The third heavy-hole miniband of a GaAs/AlGaAs superlattice with four layers in 10.3 nm

At zero in-plane momentum, a heavy hole's envelope u(z) has H = −(d/dz) p (d/dz) + V, with p = (38.1/m) meV nm² for a relative mass m. These model layers repeat without end:

layer | material | d (nm) | V (meV) | m
1 | Al0.3Ga0.7As | 1.5 | 150 | 0.38
2 | GaAs | 4 | 0 | 0.35
3 | Al0.3Ga0.7As | 0.8 | 150 | 0.38
4 | GaAs | 4 | 0 | 0.35

Enclose miniband 3 for all Bloch vectors, in meV.

All bounds are rounded outwards (lower ones down, upper ones up). Widths, gaps and percentages come from the printed bounds.

A free (Neumann) cut lets u jump, so it can only lower the levels. A hard (Dirichlet) one forces u = 0, and can only raise them. Neither leaves any dependence on the Bloch vector. Cutting all four interfaces leaves boxes with levels V + p(jπ/d)², from j = 0 if free and j = 1 if hard. Here p ≈ 100.26, 108.857, 100.26, 108.857 and pπ²/d² ≈ 440, 67.1, 1546, 67.1. Rounded outwards, the free levels start 0, 0, 67, 67 and the hard ones 68, 68, 269, 269.

Cutting through the middles of layers 1 and 3 leaves two wells.

between layers | lowest free levels ≥ | lowest hard levels ≤
1 and 3 | 21.8, 93.8, 221.8 | 42.2, 168.4, 377.4
3 and 1 | 21.8, 93.8, 221.8 | 42.2, 168.4, 377.4

Sorted, these put miniband 3 in [93.8, 168.4] and miniband 4 above 93.8, which doesn't separate them.

Each level is certified by a count. A layer's solution with end values u and w gives ⟨H − E⟩ = a(u² + w²) − 2buw, where q = √(|E − V|/p), a = pq cot qd and b = pq/sin qd (hyperbolic if E < V). Adding these forms gives an exact Schur complement, a cyclic matrix in which neighbouring interfaces couple by −b (the last by +b if u is antiperiodic). So the levels below E number Σ ⌊qd/π⌋, over layers with E > V, plus that matrix's negative pivots (Wittrick–Williams).

By Floquet theory the bottom of miniband 3 is the third periodic level. At E = 93.8, with p and q unrounded in the later columns:

layer | E − V | q | qd | a | b
1 | −56.2 | 0.7487 | 1.123 | 92.83 | 54.62
2 | 93.8 | 0.9283 | 3.713 | 157.14 | −186.82
3 | −56.2 | 0.7487 | 0.599 | 139.97 | 118.14
4 | 93.8 | 0.9283 | 3.713 | 157.14 | −186.82

From the interface before layer 1, the diagonal is 249.97, 249.97, 297.11, 297.11 and the corner entry 186.82. These rounded entries have pivots 250, 238, 150, 0.61, of the same signs as the exact ones, so the count is 2 + 0 = 2 and the bottom is above 93.8.

The top of miniband 3 is the third antiperiodic level. At E = 117.4:

layer | E − V | q | qd | a | b
1 | −32.6 | 0.5702 | 0.855 | 82.40 | 59.34
2 | 117.4 | 1.0385 | 4.154 | 70.62 | −133.29
3 | −32.6 | 0.5702 | 0.456 | 133.90 | 121.09
4 | 117.4 | 1.0385 | 4.154 | 70.62 | −133.29

From the interface before layer 1, the diagonal is 153.02, 153.02, 204.52, 204.52 and the corner entry −133.29. These rounded entries have pivots 153, 130, 67.9, −0.46, of the same signs as the exact ones, so the count is 2 + 1 = 3 and the top is below 117.4.

Bisecting on the same count gives the levels for each choice of cut:

cut at | bottom ≥ | top ≤ | excess over the last row's width | time
every interface | 67 | 269 | 762% | –
every barrier | 93.8 | 168.4 | 218% | 0.3 s
middle of layer 1 only | 93.89 | 117.32 | none to these digits | 54 ms on average
middle of layer 2 only | 42.6 | 123.0 | 243% | –
middle of layer 3 only | 93.8 | 131.0 | 59% | –
middle of layer 4 only | 42.6 | 123.0 | 243% | –
no cut | 93.89 | 117.32 | – | 47 ms

With no cut, the bottom is also at most 93.90 and the top at least 117.31, so the width lies in [23.41, 23.43]. Miniband 2 ends in [42.17, 42.18], so the gap below lies in [51.71, 51.73]. Miniband 4 starts in [130.93, 130.94], so the gap above lies in [13.61, 13.63].